An electron and a repulsive charge in an octant of a ball with a harmonic potential: Temple and Lehmann bounds

In effective atomic units, H = −½∇² + 1/r + 0.00125r² acts in the 3D continuum region r < 8, 0 < θ < π/2, 0 < φ < π/2, with ψ = 0 at r = 8 and ψ = 0 on the flat part of the boundary. Enclose E, the lowest level with the angular factor sin²θ cos θ sin 2φ. Levels are counted within that sector.

Bounds, including intermediate ones, are rounded outwards (lower ones down, upper ones up). Gaps and percentages come from the printed numbers.

If E < ρ ≤ E₂, the second level, then (H − E)(H − ρ) ≥ 0. That gives Temple's E ≥ ⟨H⟩ − variance/(ρ − ⟨H⟩) whenever ⟨H⟩ < ρ. Since 1/r + 0.00125r² ≥ 0.203, and the second level without it is at least 0.8477, E₂ ≥ 1.050. Take ρ = 1.05.

The angular factor is an eigenfunction of the angular Laplacian with eigenvalue −12. Put r = 8x and write the radial function as r³ f(x). On 0 < x < 1,
  Hf = [−25x f″ − 200f′ + (400 + 256x³)f]/(3200x).
The measure is x⁸ dx, and f needs f(1) = 0. The first three basis functions are
  f₁ = 1 − x,  Hf₁ = (3/16)/x − 1/8 + (2/25)x² − (2/25)x³
  f₂ = x − x²,  Hf₂ = −(1/16)/x + 17/64 − (1/8)x + (2/25)x³ − (2/25)x⁴
  f₃ = x² − x³,  Hf₃ = −9/64 + (23/64)x − (1/8)x² + (2/25)x⁴ − (2/25)x⁵
i, j | ⟨fᵢ, fⱼ⟩ | ⟨fᵢ, Hfⱼ⟩ | ⟨Hfᵢ, Hfⱼ⟩
1, 1 | 1/495 | 5389/4118400 | ≈0.00102495831
1, 2 | 1/660 | 817/800800 | ≈9.01909579e-4
2, 2 | 1/858 | 119923/144144000 | ≈8.53137949e-4
1, 3 | 1/858 | 817/1001000 | ≈8.17191365e-4
2, 3 | 1/1092 | 22117/32032000 | ≈8.15288901e-4
3, 3 | 1/1365 | 40211/68068000 | ≈8.10806389e-4

Alone, f₁ has ⟨H⟩ = 5389/8320 ≈ 0.6477 and variance 0.08782. Subtracting 0.08782/0.4023 ≈ 0.2183 gives E ≥ 0.429.
The 2×2 secular equation ε² − 1.94032ε + 0.811611 ≈ 0 has roots 0.61017 and 1.3302 (rounded up), so E ≤ 0.61017. Lehmann's vector, which maximizes the Temple bound, is near
  f = 5f₁ − 4f₂ = 5 − 9x + 4x²,
  Hf = (19/16)/x − 27/16 + ½x + (2/5)x² − (18/25)x³ + (8/25)x⁴,
with ⟨H⟩ ≈ 0.61018 and variance 0.001820. Subtracting 0.001820/0.4398 ≈ 0.00414 gives E ≥ 0.60604.
The 3×3 secular equation ε³ − 4.15159ε² + 4.86985ε − 1.65167 ≈ 0 has roots 0.60880, 1.1197 and 2.4232 (rounded up), so E ≤ 0.60880. Lehmann's vector is near
  f = 10f₁ − 7f₃ = 10 − 10x − 7x² + 7x³,
  Hf = (15/8)/x − 17/64 − (161/64)x + (67/40)x² − (4/5)x³ − (14/25)x⁴ + (14/25)x⁵,
with ⟨H⟩ = 153263/251600 ≈ 0.6091534 and variance 0.00109924. Subtracting 0.00109924/0.440847 ≈ 0.0024935 gives E ≥ 0.60665.

More polynomials close the gap, which is given relative to Δ = E₂ − E ≈ 0.501:
functions | Ritz upper | Temple with Ritz's vector | Lehmann lower | gap/Δ | seconds
1 | 0.65 | 0.42 | 0.42 | 0.46 | 0.001
2 | 0.6102 | 0.6056 | 0.6063 | 0.0078 | 0.002
3 | 0.6088 | 0.6027 | 0.6066 | 0.0044 | 0.003
4 | 0.608360 | 0.608303 | 0.608321 | 7.8e-5 | 0.004
6 | 0.60835160 | 0.60835137 | 0.60835142 | 3.6e-7 | 0.007
8 | 0.60835157962 | 0.60835157925 | 0.60835157932 | 6.0e-10 | 0.01

The lower bound that each floor gives, with three functions (the last is min Hψ/ψ for a polynomial with one node):
floor | ρ | Lehmann
potential's minimum | 1.05 | 0.60668
local energy | 1.109 | 0.60699
At ρ = 1.05, raising the lower bound from 0.6066 to 0.60835157932 closes 80% of the 3-function gap.

The sector's lowest level of H + g/r is concave in g, with slope ⟨1/r⟩. Local-energy bounds put it above 0.626834 at g = 0.1, above 0.589811 at g = −0.1 and below 0.608352 at g = 0. The two chords give 0.18482 ≤ ⟨1/r⟩ ≤ 0.18541.